Bounds on the pair-binding energy of an 11-site piece of the square lattice in the attractive Hubbard model

The sites, with one orbital each, lie on a square grid:

 1   2
 3   4   5   6
     7   8   9  10
            11

The 13 nearest-neighbour bonds are 1–2, 3–4–5–6, 7–8–9–10, 1–3, 2–4, 4–7, 5–8, 6–9 and 9–11. The Hamiltonian is H = −Σ tᵢⱼhᵢⱼ + U Σ nᵢ↑nᵢ↓, where hᵢⱼ = Σσ (c†ᵢσ cⱼσ + h.c.) hops along a bond. The hopping tᵢⱼ is 0.3 on 7–8, and 1 on the other bonds, with U = −1.

E(N) is the lowest energy of this finite lattice model with N electrons and any spin. We bound Δ = E(10) + E(8) − 2E(9).

Bounds are rounded outwards (lower ones down, upper ones up). Differences and percentages come from the printed numbers.

The one-electron levels are ±2.557, ±2.052, ±1.059, ±0.471 and 0 (three times), so nine free electrons leave an open shell, with one in the three orbitals at 0.

energy | N = 8 | N = 9 | N = 10 | second difference
free electrons | −12.278 | −12.278 | −12.278 | 0.000
least interaction energy | −4 | −4 | −5 | −1
best determinant found (upper bounds) | −13.941 | −14.214 | −14.950 | −0.463
Lanczos vector (upper bounds) | −14.104 | −14.384 | −15.112 | −0.448

The Lanczos vectors have spins 0, 1/2 and 0. To prove Δ < 0, a lower bound on E(9) must exceed the mean of its neighbours' upper bounds, −14.608. For each N we minimize ⟨H⟩ over moments for which ⟨A†B⟩ is a positive semidefinite matrix and ⟨A†(Σnᵢ − N)⟩ = 0, averaging over the four permutations of the sites that preserve H, and verify the dual solution in interval arithmetic. For N = 9 every multiplet has a member with total Sᶻ = ½, so that is fixed too. Rung 0 draws A and B from 1, cᵢσ, nᵢ, nᵢ↑nᵢ↓, cᵢ↑cᵢ↓ and the spins Sᵢ, and each later rung adds a family, all together with adjoints, spin-rotated images and i ↔ j.

rung | added | most moments | seconds | E(8) ≥ | E(9) ≥ | E(10) ≥ | Δ ≥ | Δ ≤
0 | – | 515 | 0.3 | −16.279 | −16.279 | −17.279 | −4.790 | 3.342
1 | nᵢ↓cᵢ↑ on the 11 sites | 739 | 0.4 | −14.280 | −14.745 | −15.498 | −1.010 | 0.274
2 | c†ⱼ↓cᵢ↑cᵢ↓ on the 13 bonds | 1646 | 2.9 | −14.248 | −14.682 | −15.454 | −0.934 | 0.148
3 | nᵢcⱼ↑ on the 13 bonds | 3081 | 13 | −14.171 | −14.545 | −15.246 | −0.649 | −0.126
4 | c†ᵢσ cⱼσ′ and cᵢσ cⱼσ′ on the 13 bonds | 4260 | 31 | −14.168 | −14.539 | −15.242 | −0.642 | −0.138

Rung 3 is the first to prove Δ < 0, so no chemical potential makes N = 9 the ground state. Moving one electron between two separate copies that hold 9 each lowers their total energy by 0.138 to 0.642. The last brackets on the three energies are 0.064, 0.155 and 0.130 wide, which makes that on Δ 0.504 wide, or 113% of the trial states' |Δ|.

Rung 2 gives these bounds when it is told less about the sector. With only the mean number fixed, it admits an equal mixture of 8 and 10 electrons, so no list of operators could prove Δ < 0.

rung 2 with | E(8) ≥ | E(9) ≥ | E(10) ≥ | Δ ≥ | Δ ≤
no condition on Sᶻ | −14.248 | −14.892 | −15.454 | −0.934 | 0.568
only ⟨Σnᵢ⟩ = N | −14.248 | −14.892 | −15.456 | −0.936 | 0.568

These are some of the last rung's uncertified moments, with the symmetry-averaged trial states' in brackets.

moment | N = 8 | N = 9 | N = 10
⟨n₁⟩ | 0.997 (1.010) | 1.000 (1.058) | 1.012 (0.942)
⟨n₂⟩ | 0.486 (0.473) | 0.633 (0.468) | 0.753 (1.176)
⟨n₄⟩ | 0.950 (0.950) | 0.985 (1.006) | 0.991 (0.956)
⟨n₅⟩ | 1.061 (1.094) | 0.998 (1.035) | 1.015 (1.063)
⟨n₆⟩ | 0.672 (0.644) | 0.835 (1.010) | 0.906 (0.796)
⟨n₇⟩ | 0.995 (1.060) | 0.932 (0.999) | 0.997 (1.057)
⟨n₈⟩ | 0.398 (0.365) | 0.725 (0.994) | 0.821 (0.638)
Σ⟨nᵢ↑nᵢ↓⟩ | 2.136 (2.039) | 2.550 (2.316) | 3.173 (3.054)

Around other electron numbers, rung 2 gives:

N | E(N) ≥ | E(N) ≤ | Δ ≥ | trial Δ | Δ ≤
5 | −11.062 | −11.001 | – | – | –
6 | −12.514 | −12.426 | 0.530 | 0.707 | 0.883
7 | −13.260 | −13.144 | −0.474 | −0.242 | −0.010
8 | −14.248 | −14.104 | 0.266 | 0.680 | 0.968
9 | −14.682 | −14.384 | −0.934 | −0.448 | 0.148
10 | −15.454 | −15.112 | −0.284 | 0.454 | 1.138
11 | −15.826 | −15.386 | −1.136 | −0.452 | 0.428
12 | −16.454 | −16.112 | −0.284 | 0.454 | 1.138
13 | −16.682 | −16.384 | – | – | –